Sums of squares for a spin-½ chain with XYY and XZ terms

Each site n ∈ ℤ has a spin ½, with Pauli matrices Xₙ, Yₙ, Zₙ, and

H = Σₙ [XₙYₙ₊₁Yₙ₊₂ + XₙZₙ₊₁].

Bound the ground-state energy per site, e, by writing H as a constant plus squares.

Bounds are rounded outwards (lower ones down, upper ones up), but values after ≈ are rounded to the nearest. Gaps come from the printed numbers.

Term by term, e ≥ −2. Anticommuting terms do better, with a term shared among its translates where that helps: (0.5X₁Y₂Y₃ + X₁Z₂ + 0.5X₂Y₃Y₄)² = 1.5, so e ≥ −√1.5 ≥ −1.225.

A square A†A has a nonnegative mean, and a Pauli string's lies in [−1, 1]. Write ≃ for equality once summed over translates.
A = 7 + 4X₁Z₂ + 2X₂Z₃ + 2X₁Y₂Y₃ + 4X₂Y₃Y₄ has A†A = 89 + 56X₁Z₂ + 28X₂Z₃ + 28X₁Y₂Y₃ + 8X₁Z₂X₃ + 56X₂Y₃Y₄ ≃ 89 + 84X₁Z₂ + 84X₁Y₂Y₃ + 8X₁Z₂X₃.
The summand of H is then ≃ (1/84) A†A − 89/84 − (2/21) X₁Z₂X₃, so e ≥ −89/84 − 2/21 = −97/84 ≈ −1.1548.

A better choice:
B = 12 + 7X₁Z₂ − X₂X₃ + 3X₂Z₃ + 5X₁Y₂Y₃ + 6X₂Y₃Y₄ − X₂Z₃X₄ has B†B = 265 − 6X₄ + 168X₁Z₂ − 24X₂X₃ + 72X₂Z₃ − 12X₃Z₄ + 120X₁Y₂Y₃ + 30X₁Z₂X₃ + 10X₁Z₂Z₃ + 144X₂Y₃Y₄ − 24X₂Z₃X₄ − 10X₁Z₂X₃X₄ ≃ 265 − 6X₁ − 24X₁X₂ + 228X₁Z₂ + 264X₁Y₂Y₃ + 6X₁Z₂X₃ + 10X₁Z₂Z₃ − 10X₁Z₂X₃X₄.
C = 8 + 4X₁Z₂ + 2iX₂Y₃ + 3X₂Z₃ + 2X₃X₄ + 3X₁Y₂Y₃ + 3X₂Y₃Y₄ − X₂Z₃X₄ has C†C = 116 + 12X₃ − 6X₄ + 76X₁Z₂ + 48X₂Z₃ + 28X₃X₄ − 6X₃Z₄ + 32X₁Y₂Y₃ + 18X₁Z₂X₃ + 48X₂Y₃Y₄ − 24X₂Z₃X₄ − 12X₂Z₃Z₄ + 10X₁Z₂X₃X₄ ≃ 116 + 6X₁ + 28X₁X₂ + 118X₁Z₂ + 80X₁Y₂Y₃ − 6X₁Z₂X₃ − 12X₁Z₂Z₃ + 10X₁Z₂X₃X₄.
The summand of H is then ≃ 0.00301 B†B + 0.0026 C†C − 1.09925 + 0.00246 X₁ − 0.00056 X₁X₂ + 0.00692 X₁Z₂ − 0.00264 X₁Y₂Y₃ − 0.00246 X₁Z₂X₃ + 0.0011 X₁Z₂Z₃ + 0.0041 X₁Z₂X₃X₄, so e ≥ −1.11949, after subtracting the sizes of the leftover strings.

Matrix-product states of bond dimension χ give e ≤ −1.002 (χ = 2), −1.015 (χ = 4) and −1.0162 (χ = 8 to 32). From its unrounded means, the best has ⟨B†B⟩ = 24 and ⟨C†C⟩ = 7.1. With their weights these contribute 0.072 + 0.018 = 0.090 to its excess of about 0.103 over −1.11949, and the leftover strings the rest. The best product state found has −0.5379, which puts the correlation energy at about 0.4783. Gaps to −1.0162 below are fractions of that.

A semidefinite program finds the best squares built from all strings, of limited length, in a window of sites, with leftover terms of H bounded by their size:

most factors | most sites spanned | window | strings | e ≥ | gap | time
1 | 1 | 4 | 13 | −2 | 206% | 0.02 s
1 | 1 | 12 | 37 | −2 | 206% | 0.03 s
2 | 2 | 4 | 40 | −1.116 | 21% | 0.04 s
2 | 2 | 10 | 112 | −1.107 | 19% | 0.5 s
2 | 3 | 6 | 100 | −1.065 | 10% | 0.3 s
3 | 3 | 4 | 112 | −1.069 | 11% | 0.2 s
3 | 3 | 6 | 208 | −1.0260 | 2.0% | 4 s
2 | 3 | 10 | 184 | −1.062 | 9.6% | 3 s

So −1.0260 ≤ e ≤ −1.0162. The lower bound comes from the row (3, 3, 6), by a separate certificate that is not printed. The row (2, 3, 6) falls from −1.065 to −1.100 when the squares may not use XₙYₙ₊₁ anywhere, −1.094 without Yₙ, −1.089 without XₙYₙ₊₂, −1.089 without Xₙ, −1.079 without YₙYₙ₊₁, −1.073 without XₙZₙ₊₁, −1.070 without the identity and −1.070 without ZₙYₙ₊₁. Other strings, which it uses no more than these, were not tested.

uncertified mean | best row's optimum | trial state
XₙYₙ₊₁Yₙ₊₂ | −0.471 | −0.447
XₙZₙ₊₁ | −0.555 | −0.569
Xₙ | −0.438 | −0.478
XₙXₙ₊₁ | 0.110 | 0.100
XₙZₙ₊₁Xₙ₊₂ | 0.661 | 0.679
XₙZₙ₊₁Zₙ₊₂ | −0.091 | −0.132
XₙZₙ₊₁Xₙ₊₂Xₙ₊₃ | −0.345 | −0.341